Raising a lower bound a few operators at a time: the π electrons of vinylborane with the three bonds at C1 each 24° out of plane

Vinylborane (C₂H₅B, SMILES C=CB, with its heavy atoms numbered from the left), with the three bonds at C1 each 24° out of plane. Bond lengths in Å: C1–C2 1.33. We keep 2 electrons in 3 delocalized RHF/def2-SVP orbitals, named by their main parts, and freeze the other 20. Filled in the mean field: 1 = p(C1) + p(C2). Empty: 2 = p(C1) − p(C2) − p(B), 3 = p(C1) − p(C2) + p(B).

Let a_p and b_p remove an up and a down electron from orbital p, and E_pq = a_p†a_q + b_p†b_q. Then H = Σ h_pq E_pq + ½ Σ (pq|rs) (E_pq E_rs − δ_qr E_ps) is defined by these rounded integrals, with h_pq = h_qp and (pq|rs) = (qp|rs) = (rs|pq). Any others are set to zero. That can drop small repulsion integrals, apart from their mean field, which we add to h. With that and the rounding, this H is only a model of the active space. Energies are in millihartree.
h11 = −828, h22 = −477, h33 = −382, h12 = −43, h13 = 20, h23 = −130
(11|11) = 425, (11|22) = 318, (11|33) = 388, (22|22) = 371, (22|33) = 352, (33|33) = 425
(12|12) = 72, (13|13) = 89, (23|23) = 105
(11|12) = 43, (11|13) = −20, (11|23) = 93, (22|12) = −10, (22|13) = 9, (22|23) = −26, (33|12) = −14, (33|13) = −57, (33|23) = 38
(12|13) = 56, (12|23) = 56, (13|23) = −4

E₀ is the lowest energy of this finite-basis H for N↑ = 1 up and N↓ = 1 down electrons. Write u_p = a_p†a_p and d_p = b_p†b_p for the occupations. ⟨H⟩ is linear in the moments, the expectation values of normal-ordered products, which make up the reduced density matrices (RDMs). As H is real, we can take the state to be real, so that a product and its adjoint have the same moment. We also average every state over exchanging up and down, so that ⟨d1⟩ = ⟨u1⟩ and so on. Minimizing ⟨H⟩ over all values of the moments that meet a chosen set of necessary conditions is a semidefinite program, and gives a lower bound (the variational 2-RDM method, or bootstrap).

The N-representability conditions that we impose are:
- Sum rules: ⟨(N↑ − 1)X⟩ = ⟨(N↓ − 1)X⟩ = 0, where X is 1, a_p†a_q or b_p†b_q.
- Box bounds: a product of occupations has a moment between 0 and 1, and any other moment is within ±0.5.
- ⟨A†A⟩ ≥ 0 for each single operator A that is a product of one or two creators or annihilators.
- The square O†O has ⟨O†O⟩ ≥ 0 for every real combination O of the operators in a chosen basis, so that their moment matrix ⟨A†B⟩ is positive semidefinite. It has a block for each way of changing N↑ and N↓, up to exchanging them: a†a (with b†b and 1), a†b, aa, ba, a†a†, a†b†, a and a†. Complete blocks give the P (pair), Q (hole pair) and G (particle–hole) conditions. With only two electrons, P alone would already be exact.

This H is small enough to diagonalize, so we do that first. To make a trial state, we take the main kets of the exact lowest state, and optimize and round their amplitudes. This trial state, which we don't normalize, gives an upper bound. In its kets, pq creates the singlet pair a_p†b_q† + a_q†b_p†, and pp creates a_p†b_p†.
ψ = 20|11⟩ − 3|22⟩ − 2|23⟩ − 2|33⟩
Its energy is U ≈ −1261.033, and its correlation energy, counted from its first ket, is 30. The orbitals hold 1.90, 0.06 and 0.04 electrons. By the gap we mean U minus the lower bound, and by a gain or loss a rise or fall of the lower bound. We also solve with complete blocks beforehand, and use that bound and E₀ to judge our progress and decide when to stop.

We start with an empty basis. The bound is then −3001.

At each step we look for single operators or small groups that would rule out the current minimizer, and shortlist them, mainly by cheap estimates that use ψ. We try each candidate by solving again, and keep the one that raises the bound most per operator. Those that we show or work through are picked afterwards: the winner, and a sample that favours large gains and violations. Choices are made before rounding, and ties or very near ties are broken arbitrarily. Gains, losses and computed bounds follow from the rounded gaps, so a very small gain or loss shows as zero. Moments, matrix entries, weights and other diagnostics are each rounded from unrounded values, so they can disagree in the last digits, or show as zero when small. Numbers are computed in floating point unless they are called proved. Proved bounds are rounded outwards, and the windows between them come from the printed numbers, as do percentages. By the minimizer we mean the optimal moments, taken near their analytic centre if they aren't unique.

The dual solution is a certificate: it writes ⟨H⟩ as the bound plus nonnegative terms, such as weighted squares. A term's slack is its value in ψ, so the slacks add up to the gap and show where the bound, or ψ, falls short. In a tight certificate, an operator's square can therefore have a large weight only if the operator nearly annihilates ψ. A certificate's split into squares isn't unique, so squares that we quote in different places can come from different splits. In tables, O combines the new operators, and perhaps some already in the basis, so that its square has a negative average at the minimizer.

Step 1. The gap is 1740. We try 22 candidates, and show 8.
Terms with most slack, taking at most one from each block: 360(0.5 − ⟨d2a2†a3⟩) has 175; 264(0.5 − ⟨a2†a3⟩) has 126.
The off-diagonal moments that lower the minimizer's energy most, relative to ψ, are ⟨a2†a3⟩ = 0.5 (0.02 in ψ; coefficient −520 in ⟨H⟩, counting every term with this moment), ⟨d1a2†a3⟩ = −0.5 (0.00 in ψ; coefficient 372 in ⟨H⟩) and ⟨d3a1†a3⟩ = 0.5 (0.00 in ψ; coefficient −228 in ⟨H⟩).
add | O | ⟨O†O⟩ | in ψ | gain
a2†a3, d2, b2†b3 | a2†a3 − d2 + b2†b3 | −3.0 | 0.01 | 417
a1†b1, a1†b2, a1†b3 | a1†b2 − 0.7 a1†b1 − 0.7 a1†b3 | −2.8 | 0.01 | 432
a1†b1, a1†b2, a1†b3, a2†b2 | a1†b2 − 0.7 a1†b1 − 0.7 a1†b3 + 0.7 a2†b2 | −4.5 | 0.01 | 624
a1†b2, a1†b3 | a1†b2 − a1†b3 | −2.0 | <0.01 | 220
b2a2, b3a2, b2a3 | b2a2 − b3a2 − b2a3 | −3.0 | <0.01 | 343
b2a2, b3a2, b3a3 | b2a2 − b3a2 + b3a3 | −3.0 | 0.02 | 453
a1†b1†, a1†b2† | a1†b1† + a1†b2† | −2.0 | 0.07 | 212
a1†b1†, a1†b2†, a2†b1† | a1†b1† + 0.8 a1†b2† + 0.8 a2†b1† | −3.8 | 0.07 | 284
We keep a1†b1, a1†b2, a1†b3 and a2†b2. The operator a1†b2 − 1.3 a1†b3 takes an electron from the combination of orbitals φ2 − 1.3φ3 (where φ_p is orbital p), which holds only 0.000 down electrons. So its square averages to only 0.0012 in ψ, against 0.031 for a1†b2 alone. The new certificate has a1†b2 in the square of a1†b2 − 0.46 a1†b3 − 0.36 a1†b1 − 0.03 a2†b2, with weight 320, and its cross terms with a1†b2 supply 294 of the coefficient 372 of ⟨d1a2†a3⟩ in ⟨H⟩.

Step 2. The gap is 1116. We try 22 candidates, and show 10.
Terms with most slack: 233(0.5 − ⟨d3a1†a3⟩) has 117; 224(0.5 + ⟨a1†b2†b1a3⟩) has 112.
(a) The minimizer has ⟨a1†b2†b1a3⟩ = −0.5 (0.00 in ψ; coefficient 224 in ⟨H⟩), ⟨u1⟩ = 1, ⟨u2⟩ = 0, ⟨u1d1⟩ = 1 and ⟨u2d3⟩ = 0. For O = a1†b1 − a3†b2,
⟨O†O⟩ = [⟨u1⟩ − ⟨u1d1⟩] + [⟨u2⟩ − ⟨u2d3⟩] + 2⟨a1†b2†b1a3⟩ = 0.00 + 0.00 − 1.00 = −1.00, against 0.02 in ψ.
Adding a3†b2 would constrain ⟨a1†b2†b1a3⟩, ⟨d2a2†a3⟩, ⟨d2a1†a3⟩ and ⟨a1†b2†b3a3⟩, whose box-bound terms have slack 112 + 105 + 15 + 8 = 240. It gains 375.
(b) The minimizer has ⟨d3a1†a3⟩ = 0.5 (0.00 in ψ; coefficient −228 in ⟨H⟩), ⟨a1†b3†b1a3⟩ = −0.5 (0.00 in ψ; coefficient 178 in ⟨H⟩), ⟨u1d3⟩ = 0 and ⟨u3d3⟩ = 0. For O = b3a1 + b1a3 − b3a3,
⟨O†O⟩ = 2⟨u1d3⟩ + ⟨u3d3⟩ + 2⟨a1†b3†b1a3⟩ − 4⟨d3a1†a3⟩ = 0.00 + 0.00 − 1.00 − 2.00 = −3.00, against 0.01 in ψ.
Adding b3a1, b1a3 and b3a3 would constrain ⟨d3a1†a3⟩ and ⟨a1†b3†b1a3⟩, whose box-bound terms have slack 117 + 89 = 206. They gain 221.
(c) The minimizer has ⟨u3⟩ = 0. For O = a1†b1 − a3†b3,
⟨O†O⟩ = [⟨u1⟩ − ⟨u1d1⟩] + [⟨u3⟩ − ⟨u3d3⟩] + 2⟨a1†b3†b1a3⟩ = 0.00 + 0.00 − 1.00 = −1.00, against 0.01 in ψ.
Adding a3†b3 would constrain ⟨d3a1†a3⟩, ⟨a2†b3†b2a3⟩, ⟨a1†b3†b1a3⟩ and ⟨a1†b3†b2a3⟩, whose box-bound terms have slack 117 + 107 + 89 + 8 = 321. It gains 334.
Gains from other candidates: a1†a3 and d3 → 132; a2†a3, d2 and b2†b3 → 307; a3†a2, d2 and b2†b3 → 307; a2†b1 → 157; a3†b1 → 168; b3a1 and b2a2 → 112; b1a3 and b3a3 → 132.
We keep a3†b2. Since a3†b2 takes an electron from the nearly empty orbital 2, it nearly annihilates ψ, and its square averages to only 0.021 there. The new certificate has a3†b2 in the square of a3†b2 − 0.52 a1†b2 + 0.5 a2†b2 − 0.44 a1†b1 + …, with weight 256, and its cross terms with a3†b2 supply all of the coefficient 224 of ⟨a1†b2†b1a3⟩ in ⟨H⟩.

Step 3. The gap is 741. We try 22 candidates, and show 9.
Terms with most slack: 224(0.5 + ⟨a1†b3†b2a2⟩) has 112; 210(0.5 + ⟨a2†b2†b3a3⟩) has 108.
Off the diagonal, the energy is lowered most by ⟨a2†a3⟩ = 0.5 (0.02 in ψ; coefficient −520 in ⟨H⟩), ⟨a1†b3†b2a2⟩ = −0.5 (0.00 in ψ; coefficient 224 in ⟨H⟩), ⟨a2†b2†b3a3⟩ = −0.5 (0.01 in ψ; coefficient 210 in ⟨H⟩) and ⟨a2†b3†b2a3⟩ = −0.5 (0.01 in ψ; coefficient 210 in ⟨H⟩).
The minimizer has ⟨a1†b3†b2a2⟩ = −0.5 (0.00 in ψ; coefficient 224 in ⟨H⟩), ⟨u1d3⟩ = 0 and ⟨u2d2⟩ = 0.19. For O = b1a3 + 0.8 b2a2,
⟨O†O⟩ = ⟨u1d3⟩ + 0.64⟨u2d2⟩ + 1.6⟨a1†b3†b2a2⟩ = 0.00 + 0.12 − 0.80 = −0.68, against 0.014 in ψ.
Adding b2a2 and b1a3 would constrain ⟨a1†b3†b2a2⟩, whose box-bound term has slack 112. They gain 108.
Other candidates:
add | O | ⟨O†O⟩ | in ψ | gain
u2, a2†a3, b2†b3 | a2†a3 + b2†b3 − 0.7 u2 | −2.0 | 0.02 | 184
a2†a3, d2, b2†b3 | a2†a3 + b2†b3 − 0.7 d2 | −2.0 | 0.02 | 184
a2†a3, b3†b2 | a2†a3 + 0.6 b3†b2 | −0.38 | 0.047 | 84
a2†b1 | a1†b3 − a2†b1 | −1.0 | 0.78 | 157
a2†b3 | a2†b3 − 0.8 a1†b2 | −0.68 | 0.029 | 245
a3†b3 | a3†b3 − 0.8 a3†b2 − 0.6 a2†b2 | −2.0 | <0.01 | 281
b1a1, b3a2, b3a3 | b1a1 + b3a2 + b3a3 | −2.9 | 0.61 | 174
b3a2, b2a3 | b3a2 + b2a3 | −1.0 | 0.04 | 104
We keep a3†b3.

Step 4. The gap is 460. We try 22 candidates, and show 9.
Terms with most slack: 224(0.5 + ⟨a1†b3†b2a2⟩) has 112; 210(0.5 + ⟨a2†b2†b3a3⟩) has 108.
Off the diagonal, the energy is lowered most by ⟨a1†b3†b2a2⟩ = −0.5 (0.00 in ψ; coefficient 224 in ⟨H⟩), ⟨a2†b2†b3a3⟩ = −0.5 (0.01 in ψ; coefficient 210 in ⟨H⟩) and ⟨a1†b1†b3a2⟩ = −0.5 (−0.10 in ψ; coefficient 224 in ⟨H⟩).
The minimizer has ⟨a2†b2†b3a3⟩ = −0.5 (0.01 in ψ; coefficient 210 in ⟨H⟩), ⟨u2d2⟩ = 0 and ⟨u3d3⟩ = 0. For O = b2a2 + b3a3,
⟨O†O⟩ = ⟨u2d2⟩ + ⟨u3d3⟩ + 2⟨a2†b2†b3a3⟩ = 0.00 + 0.00 − 1.00 = −1.00, against 0.06 in ψ.
Adding b2a2 and b3a3 would constrain ⟨a2†b2†b3a3⟩, whose box-bound term has slack 108. They gain 105.
Other candidates:
add | O | ⟨O†O⟩ | in ψ | gain
a1†a2, b2†b3 | a1†a2 + b2†b3 | −1.0 | 0.05 | 93
a2†a3, b1†b2 | a2†a3 + b1†b2 | −1.0 | 0.05 | 93
a2†a3, b1†b2, b3†b2 | a2†a3 + 0.7 b1†b2 + 0.7 b3†b2 | −1.4 | 0.07 | 178
a2†b1 | a1†b2 + a1†b3 − 0.7 a2†b1 | −0.91 | 0.23 | 226
a2†b3 | a1†b2 − a2†b3 | −1.0 | 0.04 | 217
b1a1, b2a2, b3a3 | b2a2 + b3a3 + 0.6 b1a1 | −1.8 | 0.12 | 244
b1a1, b3a2 | b3a2 + 0.4 b1a1 | −0.24 | 0.086 | 87
a1†b1†, a2†b2†, a3†b3† | a1†b1† + 0.5 a2†b2† + 0.5 a3†b3† | −0.75 | 0.30 | 136
We keep a2†b1. The new certificate has a2†b1 in the square of a1†b3 + a3†b2 + 0.64 a1†b2 − 0.62 a2†b1 + …, with weight 179, and its cross terms with a2†b1 supply all of the coefficient 224 of ⟨a1†b1†b3a2⟩ in ⟨H⟩.

Step 5. The gap is 233.9. We try 22 candidates, and show 10.
(a) The minimizer has ⟨a2†b2†b3a3⟩ = −0.5 (0.01 in ψ; coefficient 210 in ⟨H⟩), ⟨u2⟩ = 0.11, ⟨u3⟩ = 0.04 and ⟨u2u3⟩ = 0. For O = b2†b3 + 0.9 a3†a2,
⟨O†O⟩ = [⟨u3⟩ − ⟨u2u3⟩] + 0.81[⟨u2⟩ − ⟨u2u3⟩] + 1.8⟨a2†b2†b3a3⟩ = 0.04 + 0.09 − 0.90 = −0.77, against 0.070 in ψ.
Adding a3†a2 and b2†b3 would constrain ⟨a2†b2†b3a3⟩, whose box-bound term has slack 108. They gain 87.3.
(b) The minimizer has ⟨u2d3⟩ = 0.04. For O = a2†b3 − 0.9 a3†b2,
⟨O†O⟩ = [⟨u3⟩ − ⟨u2d3⟩] + 0.81[⟨u2⟩ − ⟨u2d3⟩] + 1.8⟨a2†b2†b3a3⟩ = 0.00 + 0.06 − 0.90 = −0.84, against 0.052 in ψ.
Adding a2†b3 would constrain ⟨a2†b2†b3a3⟩, whose box-bound term has slack 108. It gains 138.7.
(c) The minimizer has ⟨a1†b1†b3a3⟩ = −0.5 (−0.10 in ψ; coefficient 178 in ⟨H⟩), ⟨u1⟩ = 0.85 and ⟨u1d3⟩ = 0. For O = a1†b3 − 0.5 a3†b1,
⟨O†O⟩ = [⟨u3⟩ − ⟨u1d3⟩] + 0.25[⟨u1⟩ − ⟨u1d3⟩] + ⟨a1†b1†b3a3⟩ = 0.04 + 0.21 − 0.50 = −0.25, against 0.16 in ψ.
Adding a3†b1 would constrain ⟨a1†b1†b3a3⟩, whose box-bound term has slack 72. It gains 78.1.
Gains from other candidates: a2†a3 and b1†b2 → 13.8; a3†a1 and b1†b3 → 51.0; b3a1 and b2a2 → 27.1; b3a1 and b1a3 → 15.6; b2a2 and b3a3 → 105.0; a1†b1†, a2†b2† and a3†b3† → 68.7; a1†b1† and a3†b3† → 30.1.
We keep a2†b3. Since a2†b3 takes an electron from the nearly empty orbital 3, it nearly annihilates ψ, and its square averages to only 0.010 there. The new certificate has a2†b3 in the square of a2†b3 − 0.62 a1†b1 + 0.45 a3†b3 − 0.34 a3†b2 + …, with weight 309, and its cross terms with a2†b3 supply all of the coefficient 210 of ⟨a2†b2†b3a3⟩ in ⟨H⟩.

Step 6. The gap is 95.2. We try 22 candidates, and show 10.
Terms with most slack: 178(0.5 + ⟨a1†b1†b3a3⟩) has 72; the square of a1†b3 + 0.46 a1†b2 − 0.28 a2†b1 + 0.27 a3†b3 + … with weight 421 has 16.
(a) The minimizer has ⟨a1†b1†b3a3⟩ = −0.5 (−0.10 in ψ; coefficient 178 in ⟨H⟩), ⟨u1⟩ = 0.92, ⟨u3⟩ = 0.04 and ⟨u1d3⟩ = 0. For O = a1†b3 − 0.5 a3†b1,
⟨O†O⟩ = [⟨u3⟩ − ⟨u1d3⟩] + 0.25[⟨u1⟩ − ⟨u1d3⟩] + ⟨a1†b1†b3a3⟩ = 0.04 + 0.23 − 0.50 = −0.23, against 0.16 in ψ.
Adding a3†b1 would constrain ⟨a1†b1†b3a3⟩, whose box-bound term has slack 72. It gains 84.1.
(b) The minimizer has ⟨u1u3⟩ = 0. For O = b1†b3 + 0.5 a3†a1,
⟨O†O⟩ = [⟨u3⟩ − ⟨u1u3⟩] + 0.25[⟨u1⟩ − ⟨u1u3⟩] + ⟨a1†b1†b3a3⟩ = 0.04 + 0.23 − 0.50 = −0.23, against 0.16 in ψ.
Adding a3†a1 and b1†b3 would constrain ⟨a1†b1†b3a3⟩, whose box-bound term has slack 72. They gain 49.3.
Gains from other candidates: a1†a2, a1†a3 and b3†b1 → 62.0; a1†a3, b2†b1 and b3†b1 → 64.3; a3†a1, b1†b2 and b1†b3 → 62.0; b1a1 and b2a3 → 1.8; b1a1 and b3a3 → 53.3; b3a1 and b2a2 → 0.8; a1†b1†, a2†b3† and a3†b3† → 46.3; a1†b1† and a3†b3† → 32.4.
We keep a3†b1. To see why a1†b3 and a3†b1 go together, note that a1†b3|33⟩ = −a3†b1|11⟩. These kets have amplitudes −2 and 20 in ψ, so they cancel in a1†b3 − 0.1 a3†b1. Its square averages to 0.010 in ψ, against 0.019 for a1†b3 alone. The new certificate has a3†b1 in the square of a1†b3 + 0.56 a1†b2 − 0.29 a2†b3 − 0.24 a3†b1 + …, with weight 364, and its cross terms with a3†b1 supply all of the coefficient 178 of ⟨a1†b1†b3a3⟩ in ⟨H⟩.

If a square averages to −v at the minimizer, forcing it up to zero should raise the bound by about kv²/2, where k is its stiffness. A new operator often gains more than that, since it allows other squares too. One extra solve gives the stiffness of every square: 1/k = gᵀ(∇²Φ)⁻¹g, where g is the gradient of that average with respect to the independent moments, and Φ = −μ Σ log det is the interior-point solver's barrier, summed over the blocks and scalar inequalities, at the central path's point with μ = gap/200. These estimates can be a poor guide, so we leave them out at steps where box bounds account for much of the gap, and out of a step's table, or its set of worked examples, if that has an estimate far above the gap.

Step 7. The gap is 11.13. We try 22 candidates, and show 10.
Terms with most slack: the square of a2†b3 − 0.95 a1†b3 + 0.53 a2†b2 − 0.43 a1†b1 + … with weight 200 has 8.6.
(a) The minimizer has ⟨a2†b2†b3a3⟩ = −0.011 (0.014 in ψ; coefficient 210 in ⟨H⟩), ⟨a1†b1†b3a3⟩ = −0.17 (−0.10 in ψ; coefficient 178 in ⟨H⟩), ⟨u2d2⟩ = 0.002 (0.021 in ψ), ⟨u1d1⟩ = 0.90, ⟨u3d3⟩ = 0.01 and ⟨a1†b1†b2a2⟩ = −0.14. For O = b2a2 + b3a3 + 0.3 b1a1,
⟨O†O⟩ = ⟨u2d2⟩ + ⟨u3d3⟩ + 0.09⟨u1d1⟩ + 2⟨a2†b2†b3a3⟩ + 0.6⟨a1†b1†b2a2⟩ + 0.6⟨a1†b1†b3a3⟩ = 0.002 + 0.010 + 0.081 − 0.022 − 0.084 − 0.102 = −0.115, against 0.002 in ψ.
Adding b1a1, b2a2 and b3a3 would give the enlarged matrix the lowest eigenvalue −0.053, whose eigenvector's square has stiffness 6000, which suggests a gain of 8.4. They gain 9.20.
(b) The minimizer has ⟨d1a2†a3⟩ = −0.042 (0.00 in ψ; coefficient 372 in ⟨H⟩), ⟨u1d2⟩ = 0.01 and ⟨u1d3⟩ = 0. For O = b3a1 + 0.9 b2a1,
⟨O†O⟩ = ⟨u1d3⟩ + 0.81⟨u1d2⟩ + 1.8⟨d1a2†a3⟩ = 0.000 + 0.008 − 0.076 = −0.068, against 0 in ψ.
Adding b2a1 and b3a1 would give eigenvalue −0.038 and stiffness 8000, so we expect 5.8. They gain 5.78.
(c) The minimizer has ⟨a1†b1†b3a3⟩ = −0.1667 (−0.10 in ψ; coefficient 178 in ⟨H⟩), ⟨a1†b1†b3a2⟩ = −0.1288 (−0.095 in ψ; coefficient 224 in ⟨H⟩), ⟨u1⟩ = 0.906, ⟨u3⟩ = 0.0471, ⟨u1u2⟩ = 0, ⟨u1u3⟩ = 0 and ⟨u1a2†a3⟩ = 0. For O = a1†a3 + 0.2 b3†b1 + 0.14 b2†b1,
⟨O†O⟩ = [⟨u3⟩ − ⟨u1u3⟩] + 0.04[⟨u1⟩ − ⟨u1u3⟩] + 0.0196[⟨u1⟩ − ⟨u1u2⟩] + 0.4⟨a1†b1†b3a3⟩ + 0.28⟨a1†b1†b3a2⟩ − 0.056⟨u1a2†a3⟩ = 0.04710 + 0.03624 + 0.01776 − 0.06668 − 0.03606 + 0.00000 = −0.00164, against 0.011 in ψ.
Adding a1†a3, b2†b1 and b3†b1 would give eigenvalue −0.0018 and stiffness 230000, so we expect 0.37. They gain 0.31.
Gains from other candidates: u1, d1 and b2†b3 → 0.43; u1, d1 and b3†b2 → 0.32; a2†a1, a3†a1 and b1†b3 → 0.31; b3a1 and b1a3 → 0.60; b3a1 and b3a3 → 0.20; b1a2 and b1a3 → 5.78; b2a2, b2a3 and b3a3 → 6.19.
We keep b1a1, b2a2 and b3a3. Note that b2a2|22⟩ = b1a1|11⟩. These kets have amplitudes −3 and 20 in ψ, so they cancel in b2a2 + 0.15 b1a1. Its square averages to 0 in ψ, against 0.021 for b2a2 alone. The new certificate has b1a1 in the square of b3a3 + 0.88 b2a2 + 0.21 b1a1, with weight 157, and its cross terms with b1a1 supply 66 of the coefficient 178 of ⟨a1†b1†b3a3⟩ in ⟨H⟩.

Step 8. The gap is 1.928. We try 14 candidates, and show 8.
Slack in each block or other part of the certificate, leaving out any that rounds to zero: a†b 1.87, ba 0.06.
(a) The minimizer has ⟨d1a2†a3⟩ = −0.012 (0.000 in ψ; coefficient 372 in ⟨H⟩), ⟨u1d2⟩ = 0.002 and ⟨u1d3⟩ = 0. For O = b3a1 + 0.9 b2a1,
⟨O†O⟩ = ⟨u1d3⟩ + 0.81⟨u1d2⟩ + 1.8⟨d1a2†a3⟩ = 0.000 + 0.002 − 0.022 = −0.020, against 0 in ψ.
Adding b2a1 and b3a1 would give eigenvalue −0.012 and stiffness 20000, so we expect 1.4. They gain 1.787, and separately they gain 0.259 and 0.318.
(b) The minimizer has ⟨u1⟩ = 0.942 (0.950 in ψ) and ⟨d1a2†a3⟩ = −0.012 (0.000 in ψ; coefficient 372 in ⟨H⟩). For A = u1, B = d1 and C = b2†b3,
⟨A†A⟩ = ⟨u1⟩ = 0.9415
⟨A†B⟩ = ⟨u1d1⟩ = 0.93947, ⟨B†B⟩ = ⟨u1⟩ = 0.9415
⟨A†C⟩ = ⟨d1a2†a3⟩ = −0.0119, ⟨B†C⟩ = ⟨u1a2†a3⟩ = 0, ⟨C†C⟩ = ⟨u3⟩ − ⟨u2u3⟩ = 0.0261
So O = A − B + 0.4C has ⟨O†O⟩ = −0.0013, against 0.0030 in ψ.
Adding u1, d1 and b2†b3 would give eigenvalue −0.00060 and stiffness 40000, so we expect 0.007. They gain 0.007.
(c) The minimizer has ⟨d1a1†a3⟩ = −0.017 (0.000 in ψ; coefficient −80 in ⟨H⟩), ⟨a1†b3†b2a2⟩ = −0.0026 (0.0000 in ψ; coefficient 224 in ⟨H⟩), ⟨u1d1⟩ = 0.94, ⟨u1d3⟩ = 0, ⟨u2d2⟩ = 0.020 and ⟨a1†b1†b2a2⟩ = −0.112. For O = b1a3 + 0.5 b2a2 + 0.1 b1a1,
⟨O†O⟩ = ⟨u1d3⟩ + 0.25⟨u2d2⟩ + 0.01⟨u1d1⟩ + ⟨a1†b3†b2a2⟩ + 0.2⟨d1a1†a3⟩ + 0.1⟨a1†b1†b2a2⟩ = 0.0000 + 0.0050 + 0.0094 − 0.0026 − 0.0034 − 0.0112 = −0.0028, against 0.00059 in ψ.
Adding b1a3 would give eigenvalue −0.0028 and stiffness 55000, so we expect 0.22. It gains 0.318.
Gains from other candidates: u1, a2†a3 and d1 → 0.007; b1a2 → 0.259; b3a2 → 0.817; b3a2 and b2a3 → 1.669; b2a3 → 0.817.
We keep b2a1 and b3a1.

With 14 operators added, the bound is −1261.174 and the gap is 0.141. We stop here, because little is left to gain in this way.

Completing every block, which gives all of P, Q and G, would leave a gap of 0.141. Adding the T1 and T2 conditions as well, ⟨O†O + OO†⟩ ≥ 0 for every cubic O, would leave 0.141.

Call an orbital full if it holds over 1.5 electrons in ψ, empty if under 0.5, and otherwise half-full. This is what the bound loses when a whole class of operators is taken out of the basis, leaving aside the constant and any linear operators:
takes electrons from | puts them into | operators | loss
full | full | 1 | 273.0
empty | full | 2 | 267.5
full | empty | 2 | 99.2
empty | empty | 4 | 627
full, full | – | 1 | 3.80
empty, full | – | 2 | 1.787
empty, empty | – | 2 | 5.20

For a proof in whole numbers, we take the conditions that we chose, and leave out operators or split blocks wherever that loses little. We then search for whole numbers near their sum-of-squares certificate for 20⟨H⟩, by lattice reduction and simulated annealing. Each Gram matrix Z below is given by its lower triangle. It is positive semidefinite, since in Gaussian elimination every pivot is positive, and so Σ Z_AB ⟨A†B⟩ ≥ 0.

a1†b3: 13614
a1†b2: 47 8159
a3†b3: 300 205 5391
a3†b2: −1176 70 −3243 3631
a2†b2: −2316 1302 −2100 3044 3004
a1†b1: 1230 −1351 −1780 −797 −1440 2874
a2†b3: 976 −701 2912 −1211 −815 −1443 1972
a2†b1: −1395 −1111 −45 95 47 61 0 293
a3†b1: −1385 −845 0 77 76 0 0 256 228
Pivots: 13614, 8159, 5379, 1603, 24, 43, 3.9, 0.009, 0.002

b3a1: 6973
b3a3: −2410 2858
b2a2: 1634 889 1774
b2a1: 2834 −1336 456 1231
b1a1: 0 395 329 −63 83
Pivots: 6973, 2025, 347, 10, 0.003

Sum rules: (N↑ − 1)(−25224 − 7696 u1 − 800 a1†a2 − 3760 a1†a3 − 9811 u2 + 2960 a2†a3 − 7713 u3 + 11291 d1 + 986 b1†b2 + 860 b1†b3 + 8650 d2 + 2378 b2†b3 + 11033 d3)
Subtract the averages of all these from 20⟨H⟩. For example, these coefficients of 20⟨H⟩ split as follows:
⟨a1†a2⟩: −3440 = −2454 (a†b) − 986 (sum rules)
⟨a2†a3⟩: −10400 = −8022 (a†b) − 2378 (sum rules)
⟨a1†b1†b2a2⟩: 2880 = 2222 (a†b) + 658 (ba)
⟨a1†b1†b3a2⟩: 4480 = 4480 (a†b)
⟨a1†b1†b3a3⟩: 3560 = 2770 (a†b) + 790 (ba)
⟨d2a2†a3⟩: −2080 = −4458 (a†b) + 2378 (sum rules)
⟨a2†b3†b2a3⟩: 4200 = 4200 (a†b)
⟨a2†b2†b3a3⟩: 4200 = 2422 (a†b) + 1778 (ba)
⟨d3a2†a3⟩: 3040 = 662 (a†b) + 2378 (sum rules)
The remainder is −25224 + 27347⟨u1u2⟩ + 27369⟨u1u3⟩ + 65⟨u1d3⟩ + 27404⟨u2u3⟩, which by the box bounds is at least −25224.
So E₀ ≥ −25224/20. The computed bound was −1261.174, so this shorter proof gives up 0.026.

With the trial state, we have proved −1261.200 ≤ E₀ ≤ −1261.033, a window of 0.167, or 0.56% of ψ's correlation energy. Our earlier diagonalization gave E₀ ≈ −1261.174, so the lower bound is off by 0.026 and the upper by 0.141.